Cutting a complete bipartite graph of 3 and 4 sites into fragments: lower bounds in the Hubbard model

The seven sites have one orbital each, and the 12 bonds are 3–4, 1–4, 1–5, 1–6, 1–7, 2–4, 2–5, 2–6, 2–7, 3–5, 3–6 and 3–7. The Hamiltonian is H = −t Σ hᵢⱼ + Σ εᵢnᵢ + U Σ nᵢ↑nᵢ↓, where hᵢⱼ = Σσ (c†ᵢσ cⱼσ + h.c.) hops along a bond. Here t = 1 and U = 3, so energies are in units of t. The site energy εᵢ is 2 on sites 1, 2 and 3, and 0 elsewhere.

We bound E₀, the lowest energy of this finite lattice model with six electrons, using interacting pieces of at most six sites.

Bounds are rounded outwards (lower ones down, upper ones up), unless marked “about”. Gaps and percentages come from the printed numbers.

From above, the best determinant found, with Sᶻ = 1, gives −1.241 and a Lanczos vector of spin 1 over 1225 determinants gives E₀ ≤ −1.378, with a hopping energy of −6.55. For a lower bound, put xᵢ = nᵢ − 1 and qᵢ = xᵢ²/2. Since Σxᵢ = −1, the on-site terms equal 3Σqᵢ + 2x₁ + 2x₂ + 2x₃ + 4.5, and any multiple μ(Σxᵢ + 1) can be subtracted. If H is cut into pieces, E₀ is at least the sum of their lowest eigenvalues, each taken over all electron numbers N and spins S (Anderson's bound).

Start with the squares. Each term is shared equally among those of the 18 pieces that contain it. Here μ = 0.6, which leaves a constant of 3.9. Like pieces share a row.

piece | how many | N, S | energy ≥
−(1/6)(h₁₄ + h₁₅ + h₂₄ + h₂₅) + 0.25(q₁ + q₂) + (1/3)(q₄ + q₅) + (7/60)(x₁ + x₂) − (1/15)(x₄ + x₅) | 18 | 3, 1/2 | −0.532

So E₀ ≥ 3.9 − 18×0.532 = −5.676.

The next table tunes the shares, then adds a free-electron piece that spans the whole graph (its minimum is −Σ|one-electron levels|), and then lets overlapping pieces trade terms Sᵢ·Sⱼ, xᵢxⱼ and longer hops that cancel in the sum. Each entry has its own tuned μ.

pieces | how many | sites in each | equal | tuned | free piece | trades | gap/hopping energy | seconds
bonds | 12 | 2 | −12.26 | −12.26 | −2.74 | −2.74 | 21% | 0.09
stars (a site and its neighbours) | 7 | 4–5 | −6.73 | −5.07 | −2.50 | −2.41 | 16% | 1.5
connected triples | 30 | 3 | −9.78 | −8.80 | −2.66 | −2.61 | 19% | 0.4
squares | 18 | 4 | −5.56 | −5.56 | −2.54 | −2.44 | 16% | 0.2
connected sets of four | 34 | 4 | −6.35 | −5.56 | −2.50 | −2.43 | 16% | 1.1
fused squares (joined in pairs where they share two or more sites) | 7 | 6 | −2.46 | −2.19 | −2.00 | −1.92 | 8.3% | 15

For the fused squares, the three steps remove 25%, 18% and 7% of the equal shares' gap. Without the free piece, the tuned bonds, connected triples, squares and connected sets of four do worse than simply dropping U, which gives about −5.21.

Here is a whole certificate on the fused squares, with the shares from the column “free piece” rounded. Here μ = 0.64, which leaves a constant of 3.86. Three pieces are left with no terms. Copies are images under the symmetries of H. A piece's slack is its mean in the symmetry-averaged trial state less its bound.

piece | copies | N, S | energy ≥ | slack
−0.17(h₁₄ + h₁₅ + h₁₆ + h₂₄ + h₂₅ + h₂₆ + h₃₄ + h₃₅ + h₃₆) + 0.75(q₁ + q₂ + q₃) + q₄ + q₅ + q₆ + 0.34(x₁ + x₂ + x₃) − 0.21(x₄ + x₅ + x₆) | 4 | 5, 1/2 | −0.615 | 0.108
−0.49(h₁₄ + h₁₅ + h₁₆ + h₁₇ + h₂₄ + h₂₅ + h₂₆ + h₂₇ + h₃₄ + h₃₅ + h₃₆ + h₃₇) − 0.01(x₄ + x₅ + x₆ + x₇) | 1 | free | −3.425 | 0.213

So E₀ ≥ 3.86 − 4×0.615 − 3.425 = −2.025. The slacks of all copies add up to 0.645, which is this certificate's gap up to rounding, and 67% of that lies in the piece on {1, 2, 3, 4, 5, 6} and its images. The best entry in the table of all the cuts gives −1.92 ≤ E₀ ≤ −1.378.